Testing the textbook uncertainty estimate for a three-term power-law potential in three dimensions

(a) A particle in three dimensions has H = −∇² + V with V = 4r² − r − 16/r (ħ²/2m = 1). E₀ is its lowest energy. The kinetic energy here is at least (9/4)/⟨r²⟩. Let C be the minimum over s > 0 of F = 9/(4s²) + V(s). Prove or refute the claim E₀ ≥ C.
(b) E₀ is its lowest energy with angular momentum ℓ = 1. The kinetic energy here is at least (25/4)/⟨r²⟩. Let C be the minimum over s > 0 of F = 25/(4s²) + V(s). The rest is as in (a).
(c) E₀ is its lowest energy with angular momentum ℓ = 3. The kinetic energy here is at least (81/4)/⟨r²⟩. Let C be the minimum over s > 0 of F = 81/(4s²) + V(s). The rest is as in (a).

Bounds, including those on C, are rounded outwards (lower ones down, upper ones up). Gaps and percentages come from the rounded numbers as printed.

(a) The ground state has no node, so work among radial states. Here ∇²ψ = ψ″ + 2ψ′/r, with weight r².

Jensen's inequality would settle it if V were convex in r², but −16/r is concave in it. Here F = 4s² − s − 16/s + 9/(4s²), and
  s²(F + 143/5) = 4s⁴ − s³ + 143s²/5 − 16s + 9/4 = 4s²(s − 1/8)² + (256/9)(s − 9/32)² + 67s²/720 ≥ 0
while F(1/4) = 1/4 − 1/4 − 64 + 36 = −28. So C is at most that, and at least −143/5 = −28.6.

The state ψ = e^(−ar) has ⟨rⁿ⁺¹⟩/⟨rⁿ⟩ = (n + 3)/(2a), and kinetic energy a². So ⟨H⟩ = a² + 12/a² − 3/(2a) − 16a, which has a minimum near a = 8.01, and a = 8 gives E₀ ≤ 64 + 3/16 − 3/16 − 128 = −64. That is less than C, so the claim is false.

A valid lower bound. For real W(r), integrating ‖ψ′ + Wψ‖² by parts gives H = A†A + U, with A = d/dr + W and U = V + div W − W², where div W = W′ + 2W/r (it is enough to treat ψ that vanish near r = 0). As A†A ≥ 0, E₀ ≥ inf U, and a number lies under U if the difference can be written with no negative term. With W = a, U = 4r² − r − a² + (2a − 16)/r, and inf U is largest near a = 8.00. For W = 8,
  div W = 16/r and W² = 64
  U = 4r² − r − 64
  U + 1025/16 = 4r² − r + 1/16 = 4(r − 1/8)² ≥ 0
so E₀ ≥ −1025/16 = −64.0625.

So −64.0625 ≤ E₀ ≤ −64.0000, a gap of 0.097% of the kinetic energy (64.2). Numerically (uncertified) E₀ ≈ −64.00034. On the same scale the lower bound misses it by 0.097%, and the upper by 0.00053%. C ≈ −28.41035 lies above the numerical E₀ by 55% of that scale.

(b) Writing ψ = rYf(r), with Y a spherical harmonic, makes f a radial function in 5 dimensions, with ∇²f = f″ + 4f′/r and weight r⁴.

Jensen's inequality would settle it if V were convex in r², but −16/r is concave in it. Here F = 4s² − s − 16/s + 25/(4s²), and
  s²(F + 177/20) = 4s⁴ − s³ + 177s²/20 − 16s + 25/4 = 4(s² − s/8 − 3/8)² + (943/80)(s − 655/943)² + 1/1886 ≥ 0
while F(2/3) = 16/9 − 2/3 − 24 + 225/16 = −1271/144 < −8.82. So C is at most that, and at least −177/20 = −8.85.

The state f = e^(−ar) has ⟨rⁿ⁺¹⟩/⟨rⁿ⟩ = (n + 5)/(2a), and kinetic energy a². So ⟨H⟩ = a² + 30/a² − 5/(2a) − 8a, which has a minimum near a = 4.31, and a = 4 gives E₀ ≤ 16 + 15/8 − 5/8 − 32 = −59/4 = −14.75. That is less than C, so the claim is false.

A valid lower bound. For real W(r), integrating ‖f′ + Wf‖² by parts gives H = A†A + U, with A = d/dr + W and U = V + div W − W², where div W = W′ + 4W/r (it is enough to treat f that vanish near r = 0). With W = br + a, U = (4 − b²)r² − (2ab + 1)r + 5b − a² + (4a − 16)/r, and inf U is largest near a = 4.00 and b = 0.435. For W = r/2 + 4,
  div W = 5/2 + 16/r and W² = r²/4 + 4r + 16
  U = 15r²/4 − 5r − 27/2
  U + 91/6 = 15r²/4 − 5r + 5/3 = (15/4)(r − 2/3)² ≥ 0
so E₀ ≥ −91/6 > −15.17.

So −15.17 ≤ E₀ ≤ −14.75, a gap of 2.3% of the kinetic energy (18.4). Numerically (uncertified) E₀ ≈ −14.910. On the same scale the lower bound misses it by 1.4%, and the upper by 0.87%. C ≈ −8.847 lies above the numerical E₀ by 33% of that scale.

(c) Writing ψ = r³Yf(r), with Y a spherical harmonic, makes f a radial function in 9 dimensions, with ∇²f = f″ + 8f′/r and weight r⁸.

Jensen's inequality would settle it if V were convex in r², but −16/r is concave in it. Here F = 4s² − s − 16/s + 81/(4s²), and
  s²(F − 41/8) = 4s⁴ − s³ − 41s²/8 − 16s + 81/4 = 4(s² − s/8 − 3/2)² + (245/36)(s − 9/7)² + s²/144 ≥ 0
while F(4/3) = 64/9 − 4/3 − 12 + 729/64 = 2977/576 < 5.17. So C is at most that, and at least 41/8 > 5.12.

The state f = e^(−a²r²/2) has ⟨rⁿ⁺²⟩/⟨rⁿ⟩ = (n + 9)/(2a²) and ⟨r⟩ = 128/(35√π·a), and kinetic energy 9a²/2. So ⟨H⟩ = 9a²/2 + 18/a² − 128/(35√π·a) − 512a/(35√π), which has a minimum near a = 1.68, and a = 5/3 gives E₀ ≤ 25/2 + 162/25 − 384/(175√π) − 512/(21√π) < 3.99. That is less than C, so the claim is false.

A valid lower bound. For real W(r), integrating ‖f′ + Wf‖² by parts gives H = A†A + U, with A = d/dr + W and U = V + div W − W², where div W = W′ + 8W/r (it is enough to treat f that vanish near r = 0). With W = br + a, U = (4 − b²)r² − (2ab + 1)r + 9b − a² + (8a − 16)/r, and inf U is largest near a = 2.00 and b = 1.26. For W = 5r/4 + 2,
  div W = 45/4 + 16/r and W² = 25r²/16 + 5r + 4
  U = 39r²/16 − 6r + 29/4
  U − 185/52 = 39r²/16 − 6r + 48/13 = (39/16)(r − 16/13)² ≥ 0
so E₀ ≥ 185/52 > 3.55.

So 3.55 ≤ E₀ ≤ 3.99, a gap of 3.4% of the kinetic energy (12.9). Numerically (uncertified) E₀ ≈ 3.832. On the same scale the lower bound misses it by 2.2%, and the upper by 1.2%. C ≈ 5.132 lies above the numerical E₀ by 10% of that scale.